Five pairs in 10 uncorrelated levels, with a coupling of finite range in energy

A grain has 10 twofold levels at ε₁, …, ε₁₀ = 0, 1.2, 3, 3.7, 4.8, 6.9, 7.9, 7.9, 8.2, 9. With b_i† creating a pair in level i and n_i = b_i†b_i = 0 or 1, H = Σ 2ε_i n_i − Σ G_ij b_i†b_j, where G_ij = 0.6 for |i − j| ≤ 4 and 0 beyond. Bound the lowest energy E of 10 electrons that are all paired (252 states).

Bounds are rounded outwards (lower ones down, upper ones up). Gaps come from the printed numbers.

The best single filling of five levels gives E ≤ 25.4 − 3 = 22.4. Second-order perturbation theory lowers that by 0.6²/4.2 + 0.6²/6.2 + 0.6²/6.2 + 0.6²/6.4 + … (10 terms) ≈ 0.511, to 21.889, which the bounds below show to be over E. ⟨H⟩ is linear in the positive matrix P_ij = ⟨b_i†b_j⟩ of trace 5, and a single pair's energies are ≥ −1.01, 1.74, 5.16, 6.90, …, so E ≥ 5·(−1.01) = −5.05. Yang's cap of 5·6/10 = 3 on P's eigenvalues gives E ≥ 3·(−1.01) + 2·1.74 ≥ 0.45.

Projected BCS gives E ≤ 21.621 and diagonalization gives E ≤ 21.566, a gain of 0.834 on the single filling, and gaps are shares of that. Minimizing ⟨H⟩ under more and more conditions that every state obeys (⪰ 0 marks a Gram matrix) gives lower bounds:
(1) P ⪰ 0, ⟨n_i⟩ ≤ 1 and Σ⟨n_i⟩ = 5 (55 moments, 20 ms): E ≥ 8.786, gap 1532%. This optimum has |P(1,2)| = 1.00, above √((1 − ⟨n₁⟩)(1 − ⟨n₂⟩)) = √((1 − 1.00)(1 − 1.00)), which (2) forbids.
(2) Holes, ⟨b_i b_j†⟩ ⪰ 0 (55 moments, 20 ms): E ≥ 21.448, gap 14%.
(3) Positive density matrices for all 45 sets of two levels (100 moments, 90 ms): E ≥ 21.448, no gain to these digits.
(4) ⟨n_i n_j⟩ ⪰ 0 and Σ_j ⟨n_i n_j⟩ = 5⟨n_i⟩ (100 moments, 90 ms): E ≥ 21.507, gap 7.1%.
(5) The 20 matrices ⟨m b_i†b_j + (1 − m) b_j b_i†⟩ ⪰ 0, with m = n_k or 1 − n_k and i, j ≠ k (100 moments, 0.2 s): E ≥ 21.507, no gain to these digits.
(6) Both halves of (5) separately, with Σ_(k≠i,j) ⟨n_k b_i†b_j⟩ = 4 P_ij for i ≠ j (460 moments, 0.4 s): E ≥ 21.526, gap 4.8%.
At (5), dropping (2) gives 21.491, (3) gives 21.448 and (4) gives 21.470.

Some of the moments at some of these optima (uncertified), beside the trial states':
optimum | (1) | (2) | (4) | (6) | projected BCS | diagonalization
⟨n₁⟩ | 1.00 | 1.00 | 1.00 | 1.00 | 1.00 | 1.00
⟨n₂⟩ | 1.00 | 0.99 | 0.99 | 0.99 | 0.99 | 0.99
⟨n₃⟩ | 1.00 | 0.96 | 0.97 | 0.97 | 0.98 | 0.98
⟨n₄⟩ | 1.00 | 0.92 | 0.94 | 0.95 | 0.95 | 0.95
⟨n₅⟩ | 0.78 | 0.85 | 0.88 | 0.88 | 0.88 | 0.88
⟨n₆⟩ | 0.13 | 0.15 | 0.09 | 0.09 | 0.09 | 0.09
⟨n₇⟩ | 0.05 | 0.06 | 0.05 | 0.05 | 0.04 | 0.04
⟨n₈⟩ | 0.03 | 0.05 | 0.04 | 0.04 | 0.03 | 0.04
⟨n₉⟩ | 0.01 | 0.03 | 0.02 | 0.02 | 0.02 | 0.02
⟨n₁₀⟩ | 0.002 | 0.01 | 0.004 | 0.004 | 0.004 | 0.004
P(5,1) | 0.89 | 0.02 | 0.01 | 0.01 | 0.01 | 0.01
P(5,4) | 0.89 | 0.11 | 0.08 | 0.07 | 0.07 | 0.07
P(5,6) | 0.31 | 0.28 | 0.20 | 0.21 | 0.22 | 0.21
P(5,7) | 0.20 | 0.18 | 0.16 | 0.16 | 0.16 | 0.15
P(5,10) | 0.04 | 0.06 | 0.05 | 0.05 | 0.04 | 0.05
P's top eigenvalue | 5.00 | 1.37 | 1.25 | 1.24 | 1.22 | 1.21

In all, E is 21.526 to 21.566, with the lower bound from step (6), whose own certificate isn't printed. Other sectors are bounded by separate runs of step (6) and of the trial states. A single electron added to level 6 blocks it and brings ε = 6.9, for an energy of 28.903 to 28.910, while 5 pairs have 21.526 to 21.566 and 6 have 33.951 to 33.997. The first minus the mean of the other two, an odd–even difference, is 1.121 to 1.172, so an unpaired electron in this level costs energy.